A two-dimensional donor in a disc with a magnetic field: hypervirial bounds

In effective atomic units, H = ½(−i∇ + A)² − 1/r acts in the 2D continuum region r < 10, with ψ = 0 at r = 10. The vector potential A_φ = 0.025r describes a uniform field B = 0.05. States go as e^(imφ). Use moments of the density to locate E, the lowest level with m = −3, and its force on the wall at r = R = 10, meaning −∂E/∂R at fixed potential. Levels are counted within that sector.

Bounds, including intermediate ones, are rounded outwards (lower ones down, upper ones up), and the e at which the search starts is rounded down. Gaps come from the printed numbers.

Here ½(m/r + A_φ)² = 4.5/r² − 0.075 + 0.0003125r². With r = 10x and e = 200E, u = √r × (radial function) obeys −u″ + Qu = eu, where Q = (35/4)/x² − 20/x − 15 + (25/4)x². Let ∫u² dx = 1 and w = u′(1)². For g(0) = 0, the commutator with g∂ + ∂g gives ⟨Dg⟩ = g(1)w, where Dg = ½g‴ + 2(e − Q)g′ − Q′g. So
  g = x: w = 2e + 20⟨1/x⟩ + 30 − 25⟨x²⟩
  g = x²: w = 4e⟨x⟩ − (35/2)⟨1/x⟩ + 60 + 60⟨x⟩ − (75/2)⟨x³⟩
  g = x³: w = 6e⟨x²⟩ − 32 + 100⟨x⟩ + 90⟨x²⟩ − 50⟨x⁴⟩
  g = x⁴: w = 8e⟨x³⟩ − (81/2)⟨x⟩ + 140⟨x²⟩ + 120⟨x³⟩ − (125/2)⟨x⁵⟩
  g = x⁵: w = 10e⟨x⁴⟩ − 40⟨x²⟩ + 180⟨x³⟩ + 150⟨x⁴⟩ − 75⟨x⁶⟩
  g = x⁶: w = 12e⟨x⁵⟩ − (55/2)⟨x³⟩ + 220⟨x⁴⟩ + 180⟨x⁵⟩ − (175/2)⟨x⁷⟩
  g = x⁷: w = 14e⟨x⁶⟩ + 260⟨x⁵⟩ + 210⟨x⁶⟩ − 100⟨x⁸⟩
  g = x⁸: w = 16e⟨x⁷⟩ + (91/2)⟨x⁵⟩ + 300⟨x⁶⟩ + 240⟨x⁷⟩ − (225/2)⟨x⁹⟩
If Dg > 0 inside and g(1) ≤ 0, the two sides have opposite signs, so no level has that e. Dg is linear in e, so checking two energies excludes all between. The windows below are placed knowing the levels, from local-energy bounds.

The terms −0.075 + 0.0003125r² are at least −0.075. Removing the wall at r = 10 lowers every level, to the Coulomb level n = 3 + 1/2 = 7/2, so E ≥ −1²/(2·3.5²) − 0.075 ≥ −0.1159. The search therefore starts at e = −24.

g = x − 2x² + x³ has g(1) = 0 and
  x·Dg = e(2x − 8x² + 6x³) + 55 − 122x − 20x² + 65x³ + 75x⁴ − 50x⁵.
At e = −24 that is 55 − 170x + 172x² − 79x³ + 75x⁴ − 50x⁵, which stays above 2.7 on 0 < x < 1, coming closest near x = 0.72.
At e = −19 that is 55 − 160x + 132x² − 49x³ + 75x⁴ − 50x⁵, which stays above 0.41 on 0 < x < 1, coming closest near x = 0.73.
This excludes −24 ≤ e ≤ −19.

g = x + x² − 6x³ + 4x⁴ has g(1) = 0 and
  x·Dg = e(2x + 4x² − 36x³ + 32x⁴) + 5/2 + 282x − 702x² − 5x³ + (885/2)x⁴ + 300x⁵ − 250x⁶.
At e = −19 that is 5/2 + 244x − 778x² + 679x³ − (331/2)x⁴ + 300x⁵ − 250x⁶, which stays above 2.4 on 0 < x < 1, coming closest near x = 0.
At e = −15 that is 5/2 + 252x − 762x² + 535x³ − (75/2)x⁴ + 300x⁵ − 250x⁶, which stays above 0.49 on 0 < x < 1, coming closest near x = 0.66.
This excludes −19 ≤ e ≤ −15.

g = x − 2x² + 20x³ − 61x⁴ + 62x⁵ − 20x⁶ has g(1) = 0 and
  x·Dg = e(2x − 8x² + 120x³ − 488x⁴ + 620x⁵ − 240x⁶) + 55 − 730x + (8701/2)x² − 9245x³ + 4465x⁴ + 3900x⁵ + (425/2)x⁶ − 4650x⁷ + 1750x⁸.
At e = −15 that is 55 − 760x + (8941/2)x² − 11045x³ + 11785x⁴ − 5400x⁵ + (7625/2)x⁶ − 4650x⁷ + 1750x⁸, which stays above 7.1 on 0 < x < 1, coming closest near x = 0.59.
At e = −12 that is 55 − 754x + (8893/2)x² − 10685x³ + 10321x⁴ − 3540x⁵ + (6185/2)x⁶ − 4650x⁷ + 1750x⁸, which stays above 1 on 0 < x < 1, coming closest near x = 0.62.
This excludes −15 ≤ e ≤ −12.

g = x − 21x² + 187x³ − 848x⁴ + 1976x⁵ − 2404x⁶ + 1456x⁷ − 347x⁸ has g(1) = 0 and
  x·Dg = e(2x − 84x² + 1122x³ − 6784x⁴ + 19760x⁵ − 28848x⁶ + 20384x⁷ − 5552x⁸) + 775/2 − 7214x + 51784x² − 180955x³ + (641635/2)x⁴ − 241830x⁵ − (33897/2)x⁶ + 53460x⁷ + 127070x⁸ − 145600x⁹ + (78075/2)x¹⁰.
At e = 7 that is 775/2 − 7200x + 51196x² − 173101x³ + (546659/2)x⁴ − 103510x⁵ − (437769/2)x⁶ + 196148x⁷ + 88206x⁸ − 145600x⁹ + (78075/2)x¹⁰, which stays above 0.44 on 0 < x < 1, coming closest near x = 0.75.
At e = 17 that is 775/2 − 7180x + 50356x² − 161881x³ + (410979/2)x⁴ + 94090x⁵ − (1014729/2)x⁶ + 399988x⁷ + 32686x⁸ − 145600x⁹ + (78075/2)x¹⁰, which stays above 0.52 on 0 < x < 1, coming closest near x = 0.39.
This excludes 7 ≤ e ≤ 17.

Local-energy bounds show that the lowest level is the only one between e = −12 and 7, with the next Δ ≈ 47.2 higher. For each degree of g, linear programs extend chains of excluded windows inwards from those two values until the steps become small, each aimed part of the way to the known level and checked exactly. On what is left, any g with g(1) = 1 puts w between the extremes of Dg.
degree | new windows | e ≥ | e ≤ | gap/Δ | w ≥ | w ≤ | seconds
4 | 0 | −12 | 7 | 0.40 | 28 | 71 | 0.07
6 | 3 | −10 | 7 | 0.36 | 34 | 71 | 0.1
8 | 10 | −5.5 | −2.1 | 0.072 | 43.4 | 50.5 | 0.3
10 | 12 | −4.64 | −4.18 | 0.0097 | 45.19 | 46.18 | 0.4
12 | 12 | −4.372 | −4.322 | 0.0011 | 45.76 | 45.88 | 0.6
14 | 18 | −4.36014 | −4.35943 | 1.5e-5 | 45.7905 | 45.7921 | 1
The best of these give −0.0218007 ≤ E ≤ −0.0217971, and the force w/(2R³) = w/2000 lies between 0.02289525 and 0.02289605.

The eigenfunction has e ≈ −4.36, ⟨1/x⟩ ≈ 1.728, ⟨x⟩ ≈ 0.6176 and ⟨x²⟩ ≈ 0.4021 (uncertified), so the first relation reads w ≈ −8.72 + 34.56 + 30.00 − 10.05 ≈ 45.8.